# Anderson's bound from overlapping clusters, with boundary terms: 6 electrons in 5 orbitals of thioacetaldehyde with its C1–C2 bond stretched to 2.00 Å

Thioacetaldehyde (C₂H₄S, SMILES CC=S, with its heavy atoms numbered from the left), with its C1–C2 bond stretched from 1.48 to 2.00 Å. Bond lengths in Å: C1–H4 1.09. We keep 6 electrons in 5 atom-centred combinations of RHF/def2-SVP orbitals, and freeze the other 26. They are 1 = sp(C1→H4), 2 = s(H4), 3 = sp(C1→C2), 4 = sp(C2→C1), 5 = p(S). Only the Coulomb integrals (pp|qq) and the larger exchange integrals (pq|pq) are kept, and the mean field of the others is included in h. Off-diagonal elements of h that are smaller than 30 millihartree are dropped.

H = Σ h_pq E_pq + ½ Σ (pq|rs) (E_pq E_rs − δ_qr E_ps), where E_pq = a†_p↑ a_q↑ + a†_p↓ a_q↓. It is defined by these rounded integrals, in units of 10 millihartree, with h_pq = h_qp and (pq|rs) = (qp|rs) = (rs|pq). Any others are zero.
h11 = −218, h22 = −173, h33 = −215, h44 = −200, h55 = −157, h12 = −39, h13 = −5, h14 = −3, h24 = −3, h34 = −20, h45 = 8
(11|11) = 79, (11|22) = 50, (11|33) = 60, (11|44) = 30, (11|55) = 16, (22|22) = 80, (22|33) = 36, (22|44) = 22, (22|55) = 13, (33|33) = 68, (33|44) = 38, (33|55) = 18, (44|44) = 72, (44|55) = 27, (55|55) = 48
(13|13) = 6

Proved bounds are rounded outwards, and the gaps between them come from the printed numbers. Means, estimates and other approximate numbers below are rounded one at a time, so a list of them can miss its exact total in the last digit, and one that shows as zero may just be small. The bounds and gains that are used to compare choices come from unrounded coefficients, so a proof with rounded ones can differ from them. Choices that are combined are tuned again together, so their gains do not simply add.

The aim is to bound the lowest energy E of 6 electrons from below. If H is a sum of terms H_c on small clusters, and each has the lowest level e_c, then every H_c − e_c is a sum of squares, and E ≥ Σ e_c. Let z1 = E_11 − 1 be the excess of electrons in orbital 1, S1 its spin, T12 = E_12 + E_21 a hop and P12 = (E_12² + E_21²)/2 a pair hop, and so on.

## A trial state

For an upper bound use a Gutzwiller state ψ. Start from the determinant with these molecular orbitals, given as unnormalized combinations of orbitals 1 to 5:
two electrons in each of (46, 50, 0, 1, 0), (1, −1, 50, 42, −1) and (0, 0, 5, −4, 50)
Expand it in occupations of the original orbitals, and multiply each term by g_p for every doubly occupied p, with g = (1, 0.7, 0.5, 0.9, 0.7).
Summing exactly over its determinants gives ⟨z⟩ ≈ (0.08, −0.08, −0.06, 0.10, 0.96) and E ≤ −785.05.

## Making H short-ranged

Choose a few clusters so that every hop and exchange integral lies in one, preferring those whose couplings are strong and share an orbital: A = {1, 2, 3}, B = {1, 2, 4}, C = {1, 3, 4} and D = {3, 4, 5}. We allow at most four clusters of three orbitals, and stop sooner if an extra one would add little in that respect.
In terms of the z, H has the constant −656, the linear terms −25.5 z1 − 12 z2 − 32 z3 − 47 z4 − 59 z5, and the repulsion ½ Σ J_pq z_p z_q, with J_pq = (pp|qq) − ½ (pq|pq) for p ≠ q and J_pp = (pp|pp). An exchange integral also contributes (pq|pq)(P_pq − 2 S_p·S_q). The repulsion reaches beyond the clusters, so split it into a part that fits inside them and a long-ranged part W(z) that is a sum of squares when the charges add up to zero. The more is kept inside, the less is lost with W. Tuned numerically for clusters that share each term equally, and rounded, the part inside is
6.9 z1² + 11.8 z2² + 8.4 z3² + 4 z4² + 22.8 z5² − 10.6 z1 z2 + 11.9 z1 z3 − 14.3 z1 z4 − 4.5 z2 z3 − 18.2 z2 z4 − 18.5 z3 z4 − 5.1 z3 z5 − 4 z4 z5
Exact elimination shows that the rest, W, is nonnegative for charges that add up to zero. So W(z − m) ≥ 0 for m = (0.1, −0.1, −0.1, 0.1, 1), which is near ⟨z⟩ and has the same sum as z. Dropping that square leaves W(z) − W(z − m), which has at most a constant and terms that are linear in z. Since Σ z = 1, we can also take a tuned chemical potential μ = −10 from every linear term and put it in the constant, which matters because the number of electrons in a cluster is not fixed. Then
H ≥ −668.298 + 0.88 z1 + 11.39 z2 + 2.09 z3 − 4.84 z4 − 45.51 z5 + 6.9 z1² + 11.8 z2² + 8.4 z3² + 4 z4² + 22.8 z5² − 10.6 z1 z2 + 11.9 z1 z3 − 14.3 z1 z4 − 4.5 z2 z3 − 18.2 z2 z4 − 18.5 z3 z4 − 5.1 z3 z5 − 4 z4 z5 − 39 T12 − 5 T13 − 12 S1·S3 + 6 P13 − 3 T14 − 3 T24 − 20 T34 + 8 T45

## Equal shares

Divide each term about equally among the clusters that contain it:
HA = 0.3 z1 + 5.7 z2 + 0.7 z3 + 2.3 z1² + 5.9 z2² + 2.8 z3² − 5.3 z1 z2 − 19.5 T12 + 6 z1 z3 − 2.5 T13 − 6 S1·S3 + 3 P13 − 4.5 z2 z3
HB = 0.3 z1 + 5.69 z2 − 1.6 z4 + 2.3 z1² + 5.9 z2² + 1.3 z4² − 5.3 z1 z2 − 19.5 T12 − 7.2 z1 z4 − 1.5 T14 − 18.2 z2 z4 − 3 T24
HC = 0.28 z1 + 0.7 z3 − 1.6 z4 + 2.3 z1² + 2.8 z3² + 1.3 z4² + 5.9 z1 z3 − 2.5 T13 − 6 S1·S3 + 3 P13 − 7.1 z1 z4 − 1.5 T14 − 9.3 z3 z4 − 10 T34
HD = 0.69 z3 − 1.64 z4 − 45.51 z5 + 2.8 z3² + 1.4 z4² + 22.8 z5² − 9.2 z3 z4 − 10 T34 − 5.1 z3 z5 − 4 z4 z5 + 8 T45

| cluster | lowest level, rounded down, with its three best numbers of electrons |
| --- | --- |
| A | −33.5 with 2 (singlet); −33.47 with 3 (doublet); −29.97 with 4 (singlet) |
| B | −33.51 with 2 (singlet); −33.49 with 3 (doublet); −33.49 with 4 (singlet) |
| C | −15.41 with 2 (singlet); −15.43 with 3 (doublet); −15.39 with 4 (singlet) |
| D | −39.23 with 4 (singlet); −36.69 with 5 (doublet); −37.76 with 6 (singlet) |

So E ≥ −668.298 − 33.5 − 33.51 − 15.43 − 39.23 = −789.968.

## Where the clusters disagree

The bound can be low because we dropped a square, or because the separate ground states of the clusters fail to fit together into one state of all the electrons. To fit, they must at least agree about the orbitals that they share. We compare seven types of operator on those orbitals: charges, squared charges, products of charges, hops, spin couplings, pair hops and hops times charges, by which we mean (z_p + z_q) T_pq. Here are the means in those ground states, for up to three operators of each type, on which they differ most.

| operator | in each cluster | in ψ |
| --- | --- | --- |
| z1 | 0.27 in A, 0.22 in B, 0.08 in C | 0.08 |
| z3 | −0.97 in A, −0.10 in C, 0.05 in D | −0.06 |
| z4 | −0.92 in B, 0.03 in C, 0.02 in D | 0.10 |
| z1² | 0.48 in A, 0.47 in B, 0.08 in C | 0.42 |
| z3² | 0.98 in A, 0.37 in C, 0.35 in D | 0.32 |
| z4² | 0.93 in B, 0.34 in C, 0.36 in D | 0.33 |
| T12 | 1.87 in A, 1.83 in B | 1.96 |
| z1 z3 | −0.28 in A, −0.05 in C | 0.00 |
| S1·S3 | −0.01 in A, 0.06 in C | 0.00 |
| P13 | −0.05 in A, 0.00 in C | 0.00 |
| (z1 + z3) T13 | −0.16 in A, 0.11 in C | 0.00 |
| z1 z4 | −0.25 in B, −0.02 in C | 0.01 |
| T14 | 0.61 in B, 0.40 in C | 0.07 |
| S1·S4 | −0.03 in B, −0.06 in C | 0.00 |
| P14 | 0.03 in B, 0.00 in C | 0.00 |
| (z1 + z4) T14 | −0.25 in B, 0.19 in C | 0.01 |
| T34 | 1.81 in C, 1.84 in D | 1.81 |
| (z3 + z4) T34 | −0.07 in C, 0.07 in D | 0.04 |

Adding x times an operator to one cluster and taking it from another leaves the sum unchanged. To first order it raises the bound by x times the difference of the means, so it should be added where its mean is larger. But that holds only until another level of a cluster becomes its lowest, which can be almost at once, as tuning μ tends to leave two levels nearly tied. So the means are only a guide. Even operators that aren't in H can be moved.

Here is the bound when some types of operator may be moved in the best way, with μ and the split of the repulsion tuned again each time (computed, not proved). With exactly equal shares it is about −789.90, and all the types together would give about −786.38. To find which of them matter, add them one at a time, best first. Stop at four, or once all the rest would gain less than 1 millihartree or 8% of the remaining gap to the upper bound. Besides rounding, two things can make a proof fall short of these bounds: its tuning favours small coefficients, and leaves W a safety margin.

Alone: charges, −788.70; squared charges, −788.90; products of charges, −789.13; hops, −789.79; spin couplings, −789.73; pair hops, −789.83; hops times charges, −789.45. Take the charges.

Adding next: squared charges, −786.97; products of charges, −788.21; hops, −788.53; spin couplings, −788.49; pair hops, −788.55; hops times charges, −788.46. Take the squared charges.

Adding next: products of charges, −786.79; hops, −786.75; spin couplings, −786.86; pair hops, −786.73; hops times charges, −786.95. Take the pair hops.

Adding next: products of charges, −786.54; hops, −786.69; spin couplings, −786.61; hops times charges, −786.71. Take the products of charges.

## A second bound

Tuned again for that choice, and rounded, the part inside is
18.9 z1² + 22.4 z2² + 11.4 z3² + 13.4 z4² + 28.6 z5² + 11.8 z1 z2 + 13.8 z1 z3 − 13.2 z1 z4 − 4.2 z2 z3 − 18.2 z2 z4 − 7.2 z3 z4 + 9 z4 z5
Exact elimination shows that the new W is also nonnegative for charges that add up to zero. With the same m, and μ = −2.9,
H ≥ −654.6 − 6.3 z1 + 4.2 z2 − 10.8 z3 − 25.8 z4 − 65 z5 + 18.9 z1² + 22.4 z2² + 11.4 z3² + 13.4 z4² + 28.6 z5² + 11.8 z1 z2 + 13.8 z1 z3 − 13.2 z1 z4 − 4.2 z2 z3 − 18.2 z2 z4 − 7.2 z3 z4 + 9 z4 z5 − 39 T12 − 5 T13 − 12 S1·S3 + 6 P13 − 3 T14 − 3 T24 − 20 T34 + 8 T45

Letting the charges, squared charges, pair hops and products of charges move, and rounding, gives
HA = −2.1 z1 + 6 z2 − z3 + 13.8 z1² + 11.2 z2² + 0.6 z3² − 3.6 z1 z2 − 19.5 T12 − 13.4 P12 + 6.9 z1 z3 − 2.5 T13 − 6 S1·S3 + 3 P13 − 4.2 z2 z3
HB = −4.2 z1 − 1.8 z2 − 0.5 z4 + 5.2 z1² + 11.2 z2² + 0.2 z4² + 15.4 z1 z2 − 19.5 T12 + 13.4 P12 − 16.3 z1 z4 − 1.5 T14 + 3 P14 − 18.2 z2 z4 − 3 T24
HC = −10 z3 − 14.5 z4 − 0.1 z1² + 17.9 z3² + 11.6 z4² + 6.9 z1 z3 − 2.5 T13 − 6 S1·S3 + 3 P13 + 3.1 z1 z4 − 1.5 T14 − 3 P14 − 0.9 z3 z4 − 10 T34 − 14.8 P34
HD = 0.2 z3 − 10.8 z4 − 65 z5 − 7.1 z3² + 1.6 z4² + 28.6 z5² − 6.3 z3 z4 − 10 T34 + 14.8 P34 + 9 z4 z5 + 8 T45

| cluster | lowest level, rounded down, with its three best numbers of electrons |
| --- | --- |
| A | −32.9 with 2 (singlet); −32.82 with 3 (doublet); −32.83 with 4 (singlet) |
| B | −32.9 with 2 (singlet); −32.86 with 3 (doublet); −32.92 with 4 (singlet) |
| C | −14.24 with 2 (singlet); −14.32 with 3 (doublet); −14.32 with 4 (singlet) |
| D | −51.96 with 3 (doublet); −52 with 4 (singlet); −51.98 with 5 (doublet) |

So E ≥ −654.6 − 32.9 − 32.92 − 14.32 − 52 = −786.74.

The lower bound is at most 1.69 below the upper bound. Evaluating each nonnegative part in ψ shows where that slack lies.

| part | slack |
| --- | --- |
| the dropped square W(z − m) | 0.00 |
| cluster A, above its lowest level | 0.60 |
| cluster B, above its lowest level | 0.42 |
| cluster C, above its lowest level | 0.61 |
| cluster D, above its lowest level | 0.06 |

## Result

So −786.74 ≤ E ≤ −785.05 is proved for this Hamiltonian. The window is 1.69 wide (about 17 millihartree). Diagonalizing in floating point gives E ≈ −785.42, which isn't part of the proof.

# The same method for two Si–H σ bonds and one lone pair of silanol with its Si–H6 bond stretched to 3.80 Å

Silanol (H₄OSi, SMILES O[SiH3]), with its Si–H6 bond stretched from 1.46 to 3.80 Å. Bond lengths in Å: Si–H4 1.46. We keep 6 electrons in 5 atom-centred combinations of RHF/cc-pVDZ orbitals, and freeze the other 20. They are 1 = sp(Si→H4), 2 = s(H4), 3 = p(O), 4 = sp(Si→H6), 5 = s(H6). Only the Coulomb integrals (pp|qq) and the larger exchange integrals (pq|pq) are kept, and the mean field of the others is included in h. Off-diagonal elements of h that are smaller than 40 millihartree are dropped.

H = Σ h_pq E_pq + ½ Σ (pq|rs) (E_pq E_rs − δ_qr E_ps), where E_pq = a†_p↑ a_q↑ + a†_p↓ a_q↓. It is defined by these rounded integrals, in units of 5 millihartree, with h_pq = h_qp and (pq|rs) = (qp|rs) = (rs|pq). Any others are zero.
h11 = −347, h22 = −349, h33 = −424, h44 = −320, h55 = −234, h12 = −59, h13 = 17, h14 = −13, h34 = −15, h45 = −8
(11|11) = 98, (11|22) = 81, (11|33) = 55, (11|44) = 71, (11|55) = 29, (22|22) = 155, (22|33) = 43, (22|44) = 53, (22|55) = 25, (33|33) = 152, (33|44) = 53, (33|55) = 25, (44|44) = 79, (44|55) = 36, (55|55) = 109
(14|14) = 8

The aim is to bound the lowest energy E of 6 electrons from below.

## A trial state

For an upper bound use a Gutzwiller state ψ. Start from the determinant with these molecular orbitals, given as unnormalized combinations of orbitals 1 to 5:
two electrons in each of (37, 50, 0, 6, −2), (−1, 1, 25, 3, −2) and (1, 0, 2, 10, 50)
Expand it in occupations of the original orbitals, and multiply each term by g_p for every doubly occupied p, with g = (1, 0.7, 0.65, 1, 0.1).
Summing exactly over its determinants gives ⟨z⟩ ≈ (−0.10, 0.11, 0.94, −0.05, 0.11) and E ≤ −1413.27.

## Making H short-ranged

Choose a few clusters so that every hop and exchange integral lies in one, preferring those whose couplings are strong and share an orbital: A = {1, 2, 3}, B = {1, 2, 4}, C = {1, 3, 4} and D = {1, 4, 5}. We allow at most four clusters of three orbitals, and stop sooner if an extra one would add little in that respect.
In terms of the z, H has the constant −1207, the linear terms −66 z1 − 69.5 z2 − 172 z3 − 71.5 z4 − 64.5 z5, and the repulsion ½ Σ J_pq z_p z_q, with J_pq = (pp|qq) − ½ (pq|pq) for p ≠ q and J_pp = (pp|pp). An exchange integral also contributes (pq|pq)(P_pq − 2 S_p·S_q). The repulsion reaches beyond the clusters, so split it into a part that fits inside them and a long-ranged part W(z) that is a sum of squares when the charges add up to zero. Tuned numerically for clusters that share each term equally, and rounded, the part inside is
8.8 z1² + 57.5 z2² + 56 z3² + 3.8 z4² + 49.4 z5² + 20.9 z1 z2 − 5.1 z1 z3 − 8.6 z1 z4 − 16.1 z1 z5 + 3 z2 z3 − 2.6 z2 z4 − 2.6 z3 z4 − 4.6 z4 z5
Exact elimination shows that the rest, W, is nonnegative for charges that add up to zero. So W(z − m) ≥ 0 for m = (−0.1, 0.1, 0.9, 0, 0.1), which is near ⟨z⟩ and has the same sum as z. Dropping that square leaves W(z) − W(z − m), which has at most a constant and terms that are linear in z. Since Σ z = 1, we can also take a tuned chemical potential μ = −17.3 from every linear term and put it in the constant, which matters because the number of electrons in a cluster is not fixed. Then
H ≥ −1240.792 + 7.87 z1 − 15.71 z2 − 118.21 z3 − 2.1 z4 − 25.69 z5 + 8.8 z1² + 57.5 z2² + 56 z3² + 3.8 z4² + 49.4 z5² + 20.9 z1 z2 − 5.1 z1 z3 − 8.6 z1 z4 − 16.1 z1 z5 + 3 z2 z3 − 2.6 z2 z4 − 2.6 z3 z4 − 4.6 z4 z5 − 59 T12 + 17 T13 − 13 T14 − 16 S1·S4 + 8 P14 − 15 T34 − 8 T45

## Equal shares

Divide each term about equally among the clusters that contain it:
HA = 2 z1 − 7.9 z2 − 59.1 z3 + 2.2 z1² + 28.8 z2² + 28 z3² + 10.4 z1 z2 − 29.5 T12 − 2.5 z1 z3 + 8.5 T13 + 3 z2 z3
HB = 2 z1 − 7.81 z2 − 0.7 z4 + 2.2 z1² + 28.7 z2² + 1.3 z4² + 10.5 z1 z2 − 29.5 T12 − 2.9 z1 z4 − 4.3 T14 − 5.3 S1·S4 + 2.7 P14 − 2.6 z2 z4
HC = 2 z1 − 59.11 z3 − 0.7 z4 + 2.2 z1² + 28 z3² + 1.3 z4² − 2.6 z1 z3 + 8.5 T13 − 2.9 z1 z4 − 4.3 T14 − 5.3 S1·S4 + 2.7 P14 − 2.6 z3 z4 − 15 T34
HD = 1.87 z1 − 0.7 z4 − 25.69 z5 + 2.2 z1² + 1.2 z4² + 49.4 z5² − 2.8 z1 z4 − 4.4 T14 − 5.4 S1·S4 + 2.6 P14 − 16.1 z1 z5 − 4.6 z4 z5 − 8 T45

| cluster | lowest level, rounded down, with its three best numbers of electrons |
| --- | --- |
| A | −55.02 with 3 (doublet); −82.01 with 4 (singlet); −50.1 with 5 (doublet) |
| B | −48.77 with 2 (singlet); −50.74 with 3 (doublet); −50.23 with 4 (singlet) |
| C | −45.76 with 3 (doublet); −46.88 with 4 (singlet); −41.92 with 5 (doublet) |
| D | −6.57 with 2 (singlet); −6.62 with 3 (doublet); −6.73 with 4 (singlet) |

So E ≥ −1240.792 − 82.01 − 50.74 − 46.88 − 6.73 = −1427.152.

## Where the clusters disagree

The bound can be low because we dropped a square, or because the separate ground states of the clusters fail to fit together into one state of all the electrons. Here are the means in those ground states, for up to three operators of each type, on which they differ most.

| operator | in each cluster | in ψ |
| --- | --- | --- |
| z1 | −0.05 in A, −0.11 in B, 0.17 in C, 0.55 in D | −0.10 |
| z3 | 0.98 in A, 0.74 in C | 0.94 |
| z4 | 0.00 in B, 0.09 in C, 0.31 in D | −0.05 |
| z1² | 0.42 in A, 0.43 in B, 0.44 in C, 0.55 in D | 0.42 |
| z3² | 0.98 in A, 0.75 in C | 0.94 |
| z4² | 0.01 in B, 0.44 in C, 0.51 in D | 0.18 |
| z1 z3 | −0.06 in A, 0.03 in C | −0.10 |
| T13 | −0.28 in A, −0.91 in C | −0.28 |
| S1·S3 | −0.01 in A, −0.09 in C | −0.01 |
| P13 | 0.00 in A, 0.06 in C | 0.01 |
| (z1 + z3) T13 | −0.16 in A, −0.46 in C | −0.13 |
| z1 z4 | −0.01 in B, −0.30 in C, −0.10 in D | 0.00 |
| T14 | 0.20 in B, 1.72 in C, 1.04 in D | 0.25 |
| S1·S4 | 0.01 in B, −0.33 in C, −0.03 in D | −0.01 |
| P14 | 0.01 in B, 0.31 in C, 0.01 in D | 0.01 |
| (z1 + z4) T14 | −0.02 in B, 0.25 in C, 0.85 in D | −0.03 |

Here is the bound when some types of operator may be moved in the best way, with μ and the split of the repulsion tuned again each time (computed, not proved). With exactly equal shares it is about −1426.96, and all the types together would give about −1416.18.

Alone: charges, −1421.33; squared charges, −1421.86; products of charges, −1425.28; hops, −1421.12; spin couplings, −1423.83; pair hops, −1424.63; hops times charges, −1425.35. Take the hops.

Adding next: charges, −1417.78; squared charges, −1418.12; products of charges, −1420.81; spin couplings, −1420.61; pair hops, −1420.85; hops times charges, −1420.90. Take the charges.

Adding next: squared charges, −1417.31; products of charges, −1417.35; spin couplings, −1417.12; pair hops, −1417.46; hops times charges, −1417.52. Take the spin couplings.

Adding next: squared charges, −1416.68; products of charges, −1416.65; pair hops, −1416.97; hops times charges, −1416.96. Take the products of charges.

## A second bound

Tuned again for that choice, and rounded, the part inside is
2.6 z1² + 48 z2² + 46.5 z3² + 4.9 z4² + 59 z5² + 5.1 z1 z2 − 20.9 z1 z3 − 14 z1 z4 − 12.9 z1 z5 − 16 z2 z3 − 11.1 z2 z4 − 11.1 z3 z4 + 5.9 z4 z5
Exact elimination shows that the new W is also nonnegative for charges that add up to zero. With the same m, and μ = −16.5,
H ≥ −1247.91 + 21.31 z1 + 0.91 z2 − 101.59 z3 + 4.01 z4 − 28.09 z5 + 2.6 z1² + 48 z2² + 46.5 z3² + 4.9 z4² + 59 z5² + 5.1 z1 z2 − 20.9 z1 z3 − 14 z1 z4 − 12.9 z1 z5 − 16 z2 z3 − 11.1 z2 z4 − 11.1 z3 z4 + 5.9 z4 z5 − 59 T12 + 17 T13 − 13 T14 − 16 S1·S4 + 8 P14 − 15 T34 − 8 T45

Letting the hops, charges, spin couplings and products of charges move, and rounding, gives
HA = 21.9 z1 + 16.6 z2 − 24.1 z3 + 0.7 z1² + 24 z2² + 23.3 z3² + 2.5 z1 z2 − 23 T12 − 6.6 S1·S2 − 15.6 z1 z3 + 8.4 T13 − 16 z2 z3
HB = −5.5 z1 − 15.69 z2 + 0.3 z4 + 0.7 z1² + 24 z2² + 1.6 z4² + 2.6 z1 z2 − 36 T12 + 6.6 S1·S2 − 10.1 z1 z4 − 12.6 T14 − 14.1 S1·S4 + 2.7 P14 − 11.1 z2 z4
HC = 3.7 z1 − 77.49 z3 + 6.3 z4 + 0.7 z1² + 23.2 z3² + 1.6 z4² − 5.3 z1 z3 + 8.6 T13 − 0.6 z1 z4 + 1.3 T14 − 0.4 S1·S4 + 2.7 P14 − 11.1 z3 z4 − 15 T34
HD = 1.21 z1 − 2.59 z4 − 28.09 z5 + 0.5 z1² + 1.7 z4² + 59 z5² − 3.3 z1 z4 − 1.7 T14 − 1.5 S1·S4 + 2.6 P14 − 12.9 z1 z5 + 5.9 z4 z5 − 8 T45

| cluster | lowest level, rounded down, with its three best numbers of electrons |
| --- | --- |
| A | −36.12 with 2 (singlet); −36.1 with 3 (doublet); −36.06 with 4 (singlet) |
| B | −66.56 with 2 (singlet); −68.14 with 3 (doublet); −68.16 with 4 (singlet) |
| C | −59.02 with 3 (doublet); −59.01 with 4 (singlet); −58.99 with 6 (singlet) |
| D | −5.65 with 2 (singlet); −5.5 with 3 (doublet); −5.61 with 4 (singlet) |

So E ≥ −1247.91 − 36.12 − 68.16 − 59.02 − 5.65 = −1416.86.

The lower bound is at most 3.59 below the upper bound.

| part | slack |
| --- | --- |
| the dropped square W(z − m) | 0.00 |
| cluster A, above its lowest level | 0.59 |
| cluster B, above its lowest level | 1.70 |
| cluster C, above its lowest level | 0.62 |
| cluster D, above its lowest level | 0.67 |
| rounding of the total and of the rows above | 0.01 |

## Result

So −1416.86 ≤ E ≤ −1413.27 is proved for this Hamiltonian. The window is 3.59 wide (about 18 millihartree). Diagonalizing in floating point gives E ≈ −1413.80, which isn't part of the proof.